The quadrupole moment Θ_xx of the phenothiazine radical cation from energy bounds alone

The phenothiazine radical cation, C₁₂H₉NS⁺, has the SMILES c1ccc2c(c1)Nc1ccccc1S2 when neutral, whose order numbers its heavy atoms. It is held planar, with these (y, z) in Å and their images under y → −y: C1 (3.64, −0.71), C2 (3.77, 0.70), C3 (2.63, 1.49), C4 (1.35, 0.92), C5 (1.24, −0.50), C6 (2.39, −1.30), N7 (0, −1.10), S14 (0, 1.97). Hydrogens lie on the outer bisectors, with C–H = 1.09 Å and N–H = 1.01 Å. Ĥ is the Coulomb Hamiltonian of 7 of its 15 valence π electrons (96 electrons in all are frozen) in 8 orbitals: π₅² π₆² π₇² π₈¹ of Hartree–Fock (ROHF) in 6-31G, and the lowest 4 of the 6 virtual π combinations closest to the STO-3G space. Its rounded integrals define a finite-basis problem, not the continuum one. Energies are in mEh, with totals counted from E(ROHF) = −911.166 Eh. The spin-averaged Fock levels are π₅ −514 (17% each on C6 and C9), π₆ −493 (16% each on C11 and C2), π₇ −464, π₈ −312 (26% on S14), π₉ 24 (16% each on C5 and C8), π₁₀ 68 (17% each on C12 and C3), π₁₁ 75 (13% each on C1 and C10) and π₁₂ 105 (16% each on C11 and C2). Percentages are uncertified weights of orbitals on atoms and, below, of vectors in excitations i → a of the ROHF determinant (only the largest are listed).

ψ is the lowest of 1176 ²B₁ states (in C₂v), and A is the quadrupole moment Θ_xx, ½Σq(3x² − r²) over all charges q, about the centre of nuclear charge (in ea₀²). Operators are projected on these states. Enclose ⟨A⟩ in ψ from the concavity of the lowest energy of Ĥ + λA, using a sharp floor under the second level and these trial states, found anew at each λ in fixed orbitals: configuration interaction truncated by excitation rank. Bounds are rounded outwards. Widths are taken from the printed bounds; other table entries, intermediate steps and diagnostics use unrounded values.

As exceptions, the worked example's bounds on ⟨A⟩, its δ, each λ* and ratios quoted in the text come from the printed numbers. The Ritz bound U is rounded up, and Temple's L down.

Shell by shell, ROHF gives −119.494 (nuclei and frozen electrons) + 2×12.590 (π₅) + 2×14.479 (π₆) + 2×13.293 (π₇) + 6.857 (π₈) ≈ −31.91. A's spectrum lies between A₋ = −75.2 and A₊ = 15.9. With ψ as a trial state, the lowest ²B₁ level of Ĥ + λ(A + 32) obeys E₀(λ) ≤ E₀(0) + λ(⟨A⟩ + 32). So ⟨A⟩ is enclosed by a Ritz bound U ≥ E₀(0) and Temple's L = E − σ²/(β − E) ≤ E₀(±λ), where E and σ are a trial state's mean energy and spread. β is the second level (at λ = 0, 89% π₇ → π₈) rounded down, and is proved by an untimed Cholesky factorization after lifting the lowest state. λ is in mEh per ea₀².

CISDTQ5 (1132 functions) has U = −49.294. At λ = 1, L = −49.3953 − 5.8969²/(33 + 49.3953) ≈ −49.818, so ⟨A⟩ ≥ −32 + (−49.818 + 49.294)/1 ≈ −32.6. At λ = −1, L = −50.0342 − 6.0662²/(39 + 50.0342) ≈ −50.448, so ⟨A⟩ ≤ −32 + (−49.294 + 50.448)/1 ≈ −30.8.
λ | E | σ | β | L | ⟨A⟩
−5 | −61.428 | 5.65 | 38 | −61.750 | ≤ −29.5
−2 | −51.616 | 6.05 | 40 | −52.016 | ≤ −30.6
−1 | −50.034 | 6.07 | 39 | −50.448 | ≤ −30.8
−0.5 | −49.559 | 6.05 | 38 | −49.978 | ≤ −30.6
−0.2 | −49.375 | 6.03 | 37 | −49.797 | ≤ −29.4
0 | −49.295 | 6.01 | 36 | −49.719 | –
0.2 | −49.248 | 6.00 | 36 | −49.670 | ≥ −33.9
0.5 | −49.240 | 5.96 | 35 | −49.663 | ≥ −32.8
1 | −49.395 | 5.90 | 33 | −49.818 | ≥ −32.6
2 | −50.334 | 5.71 | 29 | −50.746 | ≥ −32.8
5 | −58.162 | 4.85 | 12 | −58.498 | ≥ −33.9

Summed over excited states, the uncertified curvature −E₀″(0) is χ = 2×3.77²/365 (26% π₆ → π₁₀) + 2×6.28²/412 (21% π₆ → π₁₀) + 2×7.73²/438 (26% π₅ π₇ → π₈ π₁₀) + 2×5.51²/486 (22% π₆ π₇ → π₈ π₉) + … ≈ 0.840. If the uncertainty δ = U − L(0) = 0.425 and χ stayed constant, ±λ would give a width of 2δ/λ + χλ, which is least, 1.7, at λ* = √(0.850/0.840) ≈ 1.0. Of the actual 1.8, rounding aside, about 50% comes from curvature, 48% from the errors of L and the rest from the error of U.

For each trial space, trying round λ in a range set by λ*, the excitation gap and A's spread, and with the width in units of 0.234, the distance from ROHF's −31.914 to the uncertified true −31.680:
trial | dimension | ms each | δ | λ* | best λ tried | lower | upper | width
ROHF | 1 | <0.1 | 1000 | 49 | 2, −5 | A₋ | A₊ | 390
CIS | 16 | 0.2 | 900 | 46 | ±10 | A₋ | 13 | 380
CISD | 140 | 0.8 | 36 | 9.3 | 5, −10 | −46 | −20 | 110
CISDT | 492 | 10 | 29 | 8.3 | ±10 | −39 | −25 | 60
CISDTQ | 919 | 65 | 0.67 | 1.3 | ±1 | −32.8 | −30.5 | 9.8
CISDTQ5 | 1132 | 120 | 0.42 | 1.0 | ±1 | −32.6 | −30.8 | 7.7
CISDTQ56 | 1174 | 150 | 0.00090 | 0.046 | ±0.05 | −31.719 | −31.640 | 0.34

From CISDTQ5 to CISDTQ56, δ shrinks 470-fold and the width 23-fold. The ROHF value, −31.9143, is first excluded by CISDTQ56, and that proves that correlation in this space raises ⟨A⟩ by 0.195 to 0.275 ea₀². ⟨A⟩ is negative, as CISD is the first to prove. Of the uncertified shift, 0.234, changes of occupation (chiefly π₅ −0.040, π₆ −0.035, π₇ −0.047, π₁₀ +0.038 and π₁₁ +0.033) supply 0.105. The other 0.129 is off-diagonal, A_pq times the density matrix, with its largest terms from π₆–π₁₀ (2×6.04×0.0122 ≈ 0.15), π₅–π₉ (2×6.27×(−0.00550) ≈ −0.069) and π₈–π₁₁ (2×4.39×0.00695 ≈ 0.061).